The best shape of cluster for the t–Jz model on the simple cubic lattice at n = 3/5

Spin-½ electrons move on an infinite three-dimensional lattice, and the operators c are projected so that no site is doubly occupied. The bond vectors, in the lattice basis, are (1,0,0), (0,1,0), (0,0,1). Each site has six bonds.

  H = Σ_bonds [−t T_ij + Jz(Sᶻ_i Sᶻ_j − (1/4) n_i n_j)],

with T_ij = Σ_σ (c†_iσ c_jσ + h.c.), n_i = n_i↑ + n_i↓ and S_i the spin at i. Here t = 1 and Jz = 1. There are n = 3/5 electrons per site, with any magnetization, and e is the ground-state energy per site.

Which of these clusters of eight sites gives the highest lower bound on e? Sites are named by position, so 100 is the site at (1,0,0).
  (a) 000 001 002 011 111 120 121 122
  (b) 021 101 111 120 121 122 131 221
  (c) 011 012 020 021 101 111 112 120
  (d) 001 002 003 011 101 110 111 112
  (e) 001 002 010 011 100 102 110 111
  (f) 010 011 012 021 100 101 110 111
  (g) 000 001 002 010 011 100 101 111
  (h) 000 001 002 010 011 012 101 111
  (i) 000 001 010 011 100 101 110 111

Bounds are rounded outwards (lower ones down, upper ones up). Gaps come from the printed numbers.

Averaging a ground state over the lattice's symmetries keeps its energy and gives equivalent terms equal means. So if a cluster operator h has the same total coefficient, for each type of term, as one cell of H − μ Σ n_i, then e − 0.6μ = ⟨h⟩, which is at least the lowest level λ of h over all sectors of particle number and Sᶻ. Each bound has its own best μ, and a cluster's means refer to a mixture of the lowest states of h with the right density. A cell has three bonds, so with the sites numbered as listed, equal weights are:
cluster | bonds | shape | weight of a bond | of a site
(a) | 12 23 24 45 57 67 78 | tree | 3/7 | 1/8
(b) | 15 23 35 45 56 57 58 | tree | 3/7 | 1/8
(c) | 12 14 16 27 34 38 56 67 | 4-ring, four dangling sites | 3/8 | 1/8
(d) | 12 14 15 23 47 57 67 78 | 4-ring, four dangling sites | 3/8 | 1/8
(e) | 12 14 26 34 37 48 57 78 | 4-ring, four dangling sites | 3/8 | 1/8
(f) | 12 17 23 24 28 56 57 68 78 | two 4-rings, two dangling sites | 1/3 | 1/8
(g) | 12 14 16 23 25 27 45 58 67 78 | three 4-rings, one dangling site | 3/10 | 1/8
(h) | 12 14 23 25 27 36 45 56 58 78 | three 4-rings | 3/10 | 1/8
(i) | 12 13 15 24 26 34 37 48 56 57 68 78 | six 4-rings | 1/4 | 1/8

Upper bounds come from trial states. Uncorrelated sites, filled at random, have energy −0.27. A Fermi sea with one fixed spin direction on each site (a net spin of 0.30 per site) gives e ≤ −1.2169. Separate rods holding 2/3 of the bonds, in matrix-product states of bond dimension 50, give e ≤ −1.1355. A gap is the distance from a lower bound to −1.2169, relative to the energy −0.27 + 1.2169 = 0.9469 gained over the uncorrelated sites.

Each bound is at its best μ. N lists the particle numbers in one optimal mixture, with uncertified probabilities.
cluster | equal weights | optimized weights | gap | N | seconds
(a) | −2.1697 | −2.1347 | 97% | 4 (0.20), 5 (0.80) | 0.9
(b) | −1.8296 | −1.6827 | 49% | 4 (0.255), 5 (0.690), 6 (0.055) | 2
(c) | −2.1311 | −2.0115 | 84% | 4 (0.20), 5 (0.80) | 4
(d) | −2.0429 | −1.9575 | 78% | 4 (0.20), 5 (0.80) | 2
(e) | −2.1306 | −2.0400 | 87% | 4 (0.20), 5 (0.80) | 2
(f) | −1.9758 | −1.9126 | 73% | 4 (0.20), 5 (0.80) | 3
(g) | −1.9578 | −1.8671 | 69% | 4 (0.20), 5 (0.80) | 2
(h) | −1.9521 | −1.8413 | 66% | 4 (0.20), 5 (0.80) | 1
(i) | −1.8450 | −1.8450 | 66% | 4 (0.20), 5 (0.80) | 1

Cluster (b) is best either way. More bonds do not settle it: (i) has 12, against 7 in (b). Reweighting helps (b) most, by 0.1469.

The weights of (a), at μ = −0.02, round to
  h = −1.27(T_12 + T_23 + T_67 + T_78)/4 − 1.14(T_24 + T_57)/2 − 0.59 T_45 + 0.99(Sᶻ_1 Sᶻ_2 + Sᶻ_2 Sᶻ_3 + Sᶻ_6 Sᶻ_7 + Sᶻ_7 Sᶻ_8)/4 + 1.61(Sᶻ_2 Sᶻ_4 + Sᶻ_5 Sᶻ_7)/2 + 0.4 Sᶻ_4 Sᶻ_5 − 0.26(n_1 n_2 + n_2 n_3 + n_6 n_7 + n_7 n_8)/4 − 0.09(n_2 n_4 + n_5 n_7)/2 − 0.4 n_4 n_5 − 0.05(n_1 + n_3 + n_6 + n_8)/4 − 0.18(n_2 + n_7)/2 + 0.25(n_4 + n_5)/2.
With 0, 1, 2, … electrons the lowest levels are about 0.00, −0.96, −1.66, −1.99, −2.123, −2.122, −2.092, −1.90, −1.48. The proved minimum gives e ≥ −2.1235 − 0.02 × 0.6 = −2.1355. A separate certificate, not shown, has less rounded coefficients, and its own minimum over all particle numbers gives −2.1347.

The weights of (h), at μ = −0.57, round to
  h = −1.99(T_12 + T_23 + T_27 + T_45 + T_56 + T_58)/6 − 0.35(T_14 + T_36 + T_78)/3 − 0.66 T_25 + 1.84(Sᶻ_1 Sᶻ_2 + Sᶻ_2 Sᶻ_3 + Sᶻ_2 Sᶻ_7 + Sᶻ_4 Sᶻ_5 + Sᶻ_5 Sᶻ_6 + Sᶻ_5 Sᶻ_8)/6 + 0.12(Sᶻ_1 Sᶻ_4 + Sᶻ_3 Sᶻ_6 + Sᶻ_7 Sᶻ_8)/3 + 1.04 Sᶻ_2 Sᶻ_5 − 0.56(n_1 n_2 + n_2 n_3 + n_2 n_7 + n_4 n_5 + n_5 n_6 + n_5 n_8)/6 − 0.01(n_1 n_4 + n_3 n_6 + n_7 n_8)/3 − 0.18 n_2 n_5 + 0.34(n_1 + n_3 + n_4 + n_6 + n_7 + n_8)/6 + 0.23(n_2 + n_5)/2.
The levels are about 0.00, −0.93, −1.42, −1.462, −1.500, −1.499, −1.37, −1.17, −0.93. The proved minimum gives e ≥ −1.4997 − 0.57 × 0.6 = −1.8417. A separate certificate with less rounded coefficients gives −1.8413.

For (b), at μ = 0.13, h is the sum over rows of the coefficient times the average of the operators.
operators | equal share | mean at equal shares (uncertified) | optimized coefficient, rounded
T_ij, total −3:
  T_15, T_45, T_56, T_57, T_58 | 5/7 | 0.47 | −2.49
  T_23 | 1/7 | 0.92 | 0
  T_35 | 1/7 | 0.33 | −0.51
Sᶻ_i Sᶻ_j, total 3:
  Sᶻ_1 Sᶻ_5, Sᶻ_4 Sᶻ_5, Sᶻ_5 Sᶻ_6, Sᶻ_5 Sᶻ_7, Sᶻ_5 Sᶻ_8 | 5/7 | −0.03 | 2.53
  Sᶻ_2 Sᶻ_3 | 1/7 | −0.01 | 0
  Sᶻ_3 Sᶻ_5 | 1/7 | −0.02 | 0.47
n_i n_j, total −0.75:
  n_1 n_5, n_4 n_5, n_5 n_6, n_5 n_7, n_5 n_8 | 5/7 | 0.34 | −0.64
  n_2 n_3 | 1/7 | 0.06 | 0
  n_3 n_5 | 1/7 | 0.30 | −0.11
n_i, total −0.13:
  n_1, n_4, n_6, n_7, n_8 | 5/8 | 0.63 | −0.06
  n_2 | 1/8 | 0.51 | 0
  n_3 | 1/8 | 0.54 | −0.02
  n_5 | 1/8 | 0.60 | −0.05
The levels are about 0.00, −1.26, −1.758, −1.760, −1.763, −1.763, −1.763, −1.760, −1.63. The proved minimum gives e ≥ −1.7631 + 0.13 × 0.6 = −1.6851. A separate certificate with less rounded coefficients gives −1.6827. Equal weights let ⟨T_23⟩ exceed ⟨T_35⟩ by 0.59, and the optimum brings both to about 0.46. Site 2 ends up unused.

The gap 0.4658 of (b) splits among the terms of H by the difference of their uncertified means:
term | coefficient per site | mean in the bound | in the best trial state | part of the gap
T_ij | −3 | 0.4552 | 0.3222 | 0.3990
Sᶻ_i Sᶻ_j | 3 | −0.0254 | 0.0000 | 0.0762
n_i n_j | −0.75 | 0.3213 | 0.3341 | −0.0096
These approximate parts add up to 0.4656.

Two shapes can share H, each adding its own λ. Pairing (b) with (a), (c), (d), (e), (f), (g), (h) or (i) gains nothing at this precision.

Result: −1.6827 ≤ e ≤ −1.2169, a gap of 49%. The lower bound comes from the separate certificate for cluster (b).

With Jz set to zero, the optimized bounds become (a) −1.7938, (b) −1.3678, (c) −1.6888, (d) −1.6275, (e) −1.7188, (f) −1.5852, (g) −1.5374, (h) −1.5142 and (i) −1.4969, so the lead is unchanged.